Certified correlations of the spin-½ Heisenberg cross-coupled ladder

Each cell n ∈ ℤ has spins aₙ and bₙ of length ½ (ħ = 1), and

H = Σₙ [aₙ·aₙ₊₁ + bₙ·bₙ₊₁ + aₙ·bₙ + 0.5 (aₙ·bₙ₊₁ + bₙ·aₙ₊₁)].

Bound the mean of O = bₙ·aₙ₊₂, averaged over n, in every ground state, and then other correlations.

Bounds, including those on probabilities, are rounded outwards (lower ones down, upper ones up). Widths and probabilities come from the printed bounds.

The spectrum of O runs from −0.75 to 0.25. A matrix-product state of bond dimension χ = 48 has energy at most U = −0.9522 per cell. A ground state of H is a trial state for H + tΣₙO, so if that operator's energy is at least L(t), then t⟨O⟩ ≥ L(t) − U.

For t = 2, that operator is the sum of the translates of

K = 0.1 a₁·a₂ + 0.9 a₂·a₃ + b₁·b₂ + a₁·b₁ + 0.5 a₁·b₂ + b₁·a₂ − 0.5 b₂·a₃ + 2 b₁·a₃.

The sectors of K begin at −1.9172 for total spin ½, −1.744 for 3/2 and 1.5 for 5/2. So ⟨O⟩ ≥ (−1.918 + 0.9522)/2 ≥ −0.483.

Averaged over translations, any state's density matrix on the consecutive sites b₁, a₂, b₂, a₃, b₃, a₄, b₄, a₅, b₅, a₆ (written b₁…a₆) has equal marginals on its first and last eight spins. Minimizing the energy over all such matrices, at round values of t picked with hindsight from the optimization below, gives:

t | L(t) | ⟨O⟩
−0.5 | −1.016 | ≤ 0.128
−0.2 | −0.9664 | ≤ 0.071
−0.1 | −0.9638 | ≤ 0.116
0.1 | −0.9778 | ≥ −0.256
0.2 | −0.9914 | ≥ −0.196
0.5 | −1.052 | ≥ −0.200

With t optimized for each side, and shown rounded, the interval closes as follows. Each row rests on separate certificates, which are not printed. At infinite t, H drops out, which leaves a bound on O alone, such as an end of its spectrum. Widths are fractions of the operator's spectral range.

best cluster tried of each length, by L(0) | L(0) | best t (lower, upper) | ⟨O⟩ | width | time
a₁…a₃ | −1.25001 | 1.73, −∞ | −0.479 to 0.25 | 73% | 0.06 s
a₁…b₃ | −1.023 | 2.05, −1.15 | −0.476 to 0.229 | 71% | 0.07 s
a₁…a₄ | −1.021 | 0.623, −0.60 | −0.280 to 0.218 | 50% | 0.08 s
a₁…b₄ | −1.021 | 0.62, −0.583 | −0.280 to 0.217 | 50% | 0.1 s
a₁…a₅ | −0.975 | 0.41, −0.294 | −0.214 to 0.129 | 34% | 0.2 s
b₁…a₆ | −0.969 | 0.30, −0.201 | −0.188 to 0.071 | 26% | 0.7 s

Without any U, b₁…a₆ allows −0.75 to 0.25; with U = −0.49999 (χ = 1), −0.616 to 0.25; with U = −0.801 (χ = 2), −0.406 to 0.25; with U = −0.936 (χ = 4), −0.231 to 0.140; with U = −0.9497 (χ = 8), −0.196 to 0.083.

The same method bounds other means. The last two columns, from the density matrix that gives L(0) and from the trial state, are uncertified.

operator | spectral range | proved on b₁…a₆ | width | at L(0) | trial state
aₙ·aₙ₊₁ | 1 | −0.462 to −0.312 | 15% | −0.407 | −0.355
aₙ·bₙ | 1 | −0.518 to −0.008 | 51% | −0.293 | −0.433
aₙ·bₙ₊₁ | 1 | −0.046 to 0.222 | 27% | 0.139 | 0.190
bₙ·aₙ₊₂ | 1 | −0.188 to 0.071 | 26% | −0.072 | −0.096
aₙ·aₙ₊₂ | 1 | 0.076 to 0.223 | 15% | 0.163 | 0.118
bₙ·aₙ₊₃ | 1 | −0.076 to 0.157 | 23% | 0.070 | 0.058
aₙ·aₙ₊₃ | 1 | −0.292 to −0.035 | 26% | −0.171 | −0.074
bₙ·aₙ₊₄ | 1 | −0.192 to 0.087 | 28% | −0.073 | −0.037
aₙ·aₙ₊₄ | 1 | −0.082 to 0.224 | 31% | 0.164 | 0.040

These averages over n have consequences. The spins aₙ and aₙ₊₁ are entangled for at least some n, as −0.312 < −0.25, the limit for separable states, and form a singlet with mean probability 56.2 to 71.2%. The signs of ⟨aₙ·bₙ₊₁⟩, ⟨bₙ·aₙ₊₂⟩, ⟨bₙ·aₙ₊₃⟩, ⟨bₙ·aₙ₊₄⟩ and ⟨aₙ·aₙ₊₄⟩ stay open.